A ground-state bootstrap for a spin-½ chain of period two with ZYY and XX terms

Each cell n ∈ ℤ has two spins ½, with Pauli matrices (Xₙ, Yₙ, Zₙ) and (X′ₙ, Y′ₙ, Z′ₙ), and

H = Σₙ [−ZₙY′ₙYₙ₊₁ − 0.5 X′ₙXₙ₊₁ + 0.75 XₙX′ₙ].

Without a trial state, bound ⟨X′ₙXₙ₊₁⟩ and the energy per cell, e, in every translation-invariant ground state.

Bounds are rounded outwards (lower ones down, upper ones up). Widths and percentages come from the printed bounds.

A ground state is stationary and no local operator A can lower its energy, so ⟨[H, A]⟩ = 0 and ⟨A†[H, A]⟩ ≥ 0. For example,

[H, Xₙ] = 2i(Zₙ₋₁Y′ₙ₋₁Zₙ − YₙY′ₙYₙ₊₁),
[H, Zₙ] = 2i(0.5X′ₙ₋₁Yₙ − 0.75YₙX′ₙ − Zₙ₋₁Y′ₙ₋₁Xₙ),
[H, X′ₙ] = 2i(ZₙZ′ₙYₙ₊₁),
[H, Z′ₙ] = 2i(−0.75XₙY′ₙ + 0.5Y′ₙXₙ₊₁ − ZₙX′ₙYₙ₊₁).

A semidefinite program over locally translation-invariant density matrices on four spins (ordered 1, 1′, 2, …) gives only ⟨X′ₙXₙ₊₁⟩ ≥ −1. Each line adds one equation, or the real part of one inequality, rescaled and with its strings translated to the origin. It was picked for its gain and brevity, from up to 12 violated ones tried at that step. Its value at the previous optimum and the program's new bound follow. Any last steps that gained almost nothing are left out.
- A = Y₁Z′₁: ⟨X′₁X₂⟩ ≥ 0 (was −1.00), and now ⟨X′ₙXₙ₊₁⟩ ≥ −0.001.

Starting afresh from e ≤ 1.751:
- A = Y′₁ − iX₁Z′₁: ⟨3X₁X′₁ − 2X′₁X₂ − 2X₁X₂ − 2Z₁Y′₁Y₂⟩ ≤ −3 (was 6.60), and now e ≤ −0.249.
- A = Y₁Z′₁: ⟨X′₁X₂⟩ ≥ 0 (was −1.00), and now e ≤ −0.499.
- A = Z₁ + 2iY₁X′₁: ⟨15X₁X′₁ − 10X′₁X₂ − 8X′₁X′₂ − 4Z₁Y′₁Y₂⟩ ≤ −12 (was −1.94), and now e ≤ −0.599.
The short conditions tried left ⟨X′ₙXₙ₊₁⟩ ≤ 1 almost or wholly unchanged.

The state may be averaged over complex conjugation and over the Pauli strings that commute with H, which settles many equations. With the remaining ones that fit the window (for single strings A within it), and the inequalities of all A on k adjacent spins, the bounds are as follows. Widths are those of e, relative to the estimate |e| ≈ 1.54761 from the trial state below.

spins | k | equations | ⟨X′ₙXₙ₊₁⟩ | e | width / |e| | time
3 | 1 | 0 | −1 to 1 | −2.251 to 0.001 | 146% | 0.07 s
4 | 2 | 0 | −0.001 to 1 | −1.751 to −0.743 | 65% | 0.1 s
5 | 3 | 0 | 0.179 to 0.869 | −1.549 to −1.132 | 27% | 0.3 s
6 | 3 | 6 | 0.295 to 0.862 | −1.54799 to −1.153 | 26% | 0.4 s
7 | 4 | 24 | 0.442 to 0.858 | −1.54799 to −1.290 | 17% | 4 s

A matrix-product state of bond dimension 16 has ⟨X′ₙXₙ₊₁⟩ = 0.8568 and proves e ≤ −1.54761. On seven spins:

conditions | ⟨X′ₙXₙ₊₁⟩
equations only | −0.858 to 0.858
equations, k = 1 | −0.705 to 0.858
equations, k = 2 | −0.001 to 0.858
equations, k = 3 | 0.324 to 0.858
equations, k = 4 | 0.442 to 0.858
e ≤ −1.54761 only | 0.846 to 0.865
equations, k = 4, e ≤ −1.54761 | 0.8549 to 0.8570

The interval from commutators, of width 0.416, is 22 times wider than the one from the trial energy, of width 0.019. On seven spins positivity alone gives e ≥ −1.54799, and commutators add nothing to these digits. Without a trial state, the best bounds are 0.442 ≤ ⟨X′ₙXₙ₊₁⟩ ≤ 0.858 and −1.54799 ≤ e ≤ −1.290. They come from the first table's row for seven spins. The programs' certificates are not printed.